Bound states of a waveguide junction with three leads

· · · A · · · ·
· · B C D · · ↑
E F G · H I J K
· L M N O P · ↓
Q R S · · ↓ · ·
· T · · · · · ·

The lettered columns are 2, 3, 2, 3, 3, 1, 2 and 3 wide, and the rows, from the top, 3, 1, 1, 3, 3 and 1 high. Each arrow continues its row or column to infinity. With hard walls, bound the eigenvalues λₙ of −∇² below the continuum.

Bounds are rounded outwards (lower ones down, upper ones up). Gaps and binding energies come from the printed numbers.

The leads are 1 and 3 wide, so the continuum's edge is π²/9 = 1.096623. Cutting off the leads and separating these pieces, with Neumann conditions on all sides that aren't entirely wall, can only lower any level that lies below the edge:

piece | size | hard on | levels/π²
A | 3×3 | left, right, top | too high: (1/3)² + (1/6)² = 5/36
BGMS | 2×8 | bottom, top | 0 + (1/8)² = 1/64; 0 + (1/4)² = 1/16; too high: 0 + (3/8)² = 9/64
C | 3×1 | bottom | too high: 0 + (1/2)² = 1/4
DHO | 3×5 | bottom, top | 0 + (1/5)² = 1/25; too high: (1/3)² + (1/5)² = 34/225
E | 2×1 | left, bottom, top | too high: (1/4)² + 1 = 17/16
FLRT | 3×8 | bottom, top | 0 + (1/8)² = 1/64; 0 + (1/4)² = 1/16; too high: (1/3)² + (1/8)² = 73/576
IJ | 3×1 | top | too high: 0 + (1/2)² = 1/4
K | 3×1 | right | (1/6)² + 0 = 1/36; too high: (1/2)² + 0 = 1/4
N | 3×3 | bottom, top | too high: 0 + (1/3)² = 1/9
P | 1×3 | right | too high: (1/2)² + 0 = 1/4
Q | 2×3 | left, bottom, top | too high: (1/4)² + (1/3)² = 25/144

With six values below 1/9, at most six levels lie there. Hard walls around FGLMRS (5×7, with 74/1225) prove at least one.

Cut each lead off. A hard wall at the cut raises the levels. A Robin wall with the coefficient κ = √(t − ε), where t is that lead's threshold, can only lower any level that lies below the energy ε. With ε at the edge, finite elements (Lehmann–Goerisch from below, Ritz from above) bracket the count:

lead kept, in widths | Robin levels ≥ | hard levels ≤ | count | time
0 | 0.4835, 0.8753, 0.9203, 0.9483, 1.331 | 0.4836, 0.8765, 0.9211, 1.332 | 3 to 4 | 0.6 s
1/2 | 0.4835, 0.8754, 0.9204, 1.065, 1.331 | 0.4836, 0.8756, 0.9206, 1.332 | 3 to 4 | 0.6 s
3/2 | 0.4835, 0.8754, 0.9203, 1.083, 1.195 | 0.4836, 0.8756, 0.9205, 1.171 | 3 to 4 | 0.7 s

Putting ε at each level gives the lower bounds below, and trial tails that decay at the rate κ give the upper ones. Binding is the edge minus the upper bound.

n | widest lead's κ | lower | upper | binding/edge | gap/binding
1 | 0.7828 | 0.483559 | 0.483564 | 55.9% | 0.00082%
2 | 0.4701 | 0.875498 | 0.875514 | 20.2% | 0.0072%
3 | 0.4196 | 0.920454 | 0.920475 | 16.1% | 0.012%
4 | 0.05927 | 1.093093 | 1.093108 | 0.32% | 0.43%

So exactly four levels lie below the edge, and the hard walls miss one. The maps give the trial probabilities in percent (uncertified), with the sign of ψ, or ± where both signs matter.

n = 1, with under 1% in the leads:
 ·  ·  · <1  ·  ·  ·  ·
 ·  · <1 <1 <1  ·  ·  ·
<1  1  1  · <1 <1 <1 <1
 · 33 23  2 <1 <1  ·  ·
 1 29 10  ·  ·  ·  ·  ·
 · <1  ·  ·  ·  ·  ·  ·

n = 2, with under 1% in the leads:
  ·   ·   ·  <1   ·   ·   ·   ·
  ·   ·  <1  <1  +1   ·   ·   ·
 <1  <1  +1   ·  +9  <1  <1  <1
  ·  ±3  +8 +13 +46  +2   ·   ·
 −1 −14  −1   ·   ·   ·   ·   ·
  ·  −1   ·   ·   ·   ·   ·   ·

n = 3, with under 1% in the leads (rounding makes the sum 98%):
  ·   ·   ·  <1   ·   ·   ·   ·
  ·   ·  <1  <1  +1   ·   ·   ·
 <1  −1  −2   ·  +5  <1  <1  <1
  · −11 −15  ±3 +23  +1   ·   ·
 +3 +30  +2   ·   ·   ·   ·   ·
  ·  +1   ·   ·   ·   ·   ·   ·

n = 4, with 94% in the leads:
 ·  ·  · <1  ·  ·  ·  ·
 ·  · <1 <1 <1  ·  ·  ·
<1 <1 <1  · <1 <1 <1 +6
 · <1 <1 <1 <1 <1  ·  ·
<1 <1 <1  ·  ·  ·  ·  ·
 · <1  ·  ·  ·  ·  ·  ·